The magnetization curve of the spin-1 XXZ chain with single-ion anisotropy

Each site n ∈ ℤ has a spin Sₙ of length 1 (ħ = 1), and

H = H₀ − h Sᶻ_total, with H₀ = Σₙ [SˣₙSˣₙ₊₁ + SʸₙSʸₙ₊₁ + 3 SᶻₙSᶻₙ₊₁ + (Sᶻₙ)²].

Bound M, the ground state's Sᶻ per site, for h ≥ 0.

Bounds on energies, M and h are rounded outwards (lower ones down, upper ones up). Widths come from the printed bounds.

Let e(h) be the ground-state energy per site. At h = 3.75, the translates of

K = 0.3 (Sˣ₁Sˣ₂ + Sʸ₁Sʸ₂) + 0.4 (Sˣ₂Sˣ₃ + Sʸ₂Sʸ₃) + 0.3 (Sˣ₃Sˣ₄ + Sʸ₃Sʸ₄) + 0.9 Sᶻ₁Sᶻ₂ + 1.2 Sᶻ₂Sᶻ₃ + 0.9 Sᶻ₃Sᶻ₄ + 0.5 (Sᶻ₂)² + 0.5 (Sᶻ₃)² − 0.6 Sᶻ₁ − 1.275 Sᶻ₂ − 1.275 Sᶻ₃ − 0.6 Sᶻ₄

add up to H. The lowest sectors of K begin at −2.2402 for total Sᶻ = 0 (19 states), −2.174 for 1 (16), −2.123 for 2 (10) and −1.536 for 3 (4). So e(3.75) ≥ −2.241.

Below, L ≤ e comes in the same way from clusters of up to five spins, with the best added operator that cancels between translates. These are separate certificates, which are not printed, and L(3.75) = −2.15 improves on the bound from K. A matrix-product state with ⟨H₀⟩ ≤ ε and magnetization m (both rounded safely) gives e ≤ U = ε − hm, rounded up. Reversing all spins shows that M ≥ 0 for h > 0. A ground state at h is a trial state at h′, so (h′ − h)M ≤ U(h) − L(h′), and the best h′ on each side gives the last column. A cluster certificate proves M = 1 for h > 9.001.

h | ε | m | U | L | proved M
0 | −2.1457 | 0 | −2.1457 | −2.1499 | within ±0.0012
0.75 | −2.1457 | 0 | −2.1457 | −2.1499 | 0 to 0.0015
1.5 | −2.1457 | 0 | −2.1457 | −2.1499 | 0 to 0.0020
2.25 | −2.1457 | 0 | −2.1457 | −2.1499 | 0 to 0.0029
3 | −2.1457 | 0 | −2.1457 | −2.1499 | 0 to 0.0058
3.75 | −2.1457 | 0 | −2.1457 | −2.15 | 0 to 0.19
4.5 | −0.7684 | 0.3279 | −2.2439 | −2.281 | 0.12 to 0.45
5.25 | −0.1569 | 0.4538 | −2.5393 | −2.577 | 0.34 to 0.57
6 | 0.3544 | 0.5451 | −2.9162 | −2.961 | 0.45 to 0.64
6.75 | 0.775 | 0.6112 | −3.3506 | −3.411 | 0.51 to 0.70
7.5 | 1.251 | 0.6779 | −3.8332 | −3.872 | 0.58 to 0.76
8.25 | 1.9257 | 0.7633 | −4.3715 | −4.402 | 0.66 to 0.84
9 | 4.00001 | 1 | −4.99999 | −5.00001 | 0.79 to 1
9.75 | 4 | 1 | −5.75 | −5.75 | 1

The trial energy −2.1457 exceeds L(3.75) by at most 0.0043, so M ≤ 0.0043/(3.75 − h) below 3.75. For 0 < h ≤ 2.8125, this keeps M within 0 to 0.0046. The trial state at h = 0 has, averaged over n, ⟨SˣₙSˣₙ₊₁ + SʸₙSʸₙ₊₁⟩ = −0.297, ⟨SᶻₙSᶻₙ₊₁⟩ = −0.935 and ⟨(Sᶻₙ)²⟩ = 0.957.

At h = 2.25, the rows 0 and 3.75 give (−2.1499 + 2.1457)/2.25 ≤ M ≤ (−2.1457 + 2.15)/1.5. That interval depends on the cluster as follows. The row S₁…S₄ beats the −2.241 of K on the same cluster, because K has only simple weights and no other added operator.

cluster | L(0) | L(3.75) | M(2.25) | width, as a part of saturation | time
S₁S₂ | −2.733 | −2.733 | 0 to 0.40 | 40% | 0.04 s
S₁S₂S₃ | −2.186 | −2.204 | 0 to 0.039 | 3.9% | 0.08 s
S₁…S₄ | −2.171 | −2.171 | 0 to 0.017 | 1.7% | 0.2 s
up to 5 spins | −2.1499 | −2.15 | 0 to 0.0029 | 0.29% | 0.6 s

The rounded table can't prove an exactly flat plateau, but it limits how wide one can be. A state of magnetization M has ⟨H₀⟩ ≥ L + hM for every row of the first table. To be a ground state it must lie at or below every trial energy, which is possible only between the fields listed here for chosen values of M.

M | ⟨H₀⟩ ≥ | lowest h | highest h
0 | −2.1499 | 0 | (−0.7684 + 2.1499)/0.3279 ≤ 4.22
1/2 | 0.048 | (0.048 + 0.7684)/(0.5 − 0.3279) ≥ 4.74 | (0.775 − 0.048)/(0.6112 − 0.5) ≤ 6.54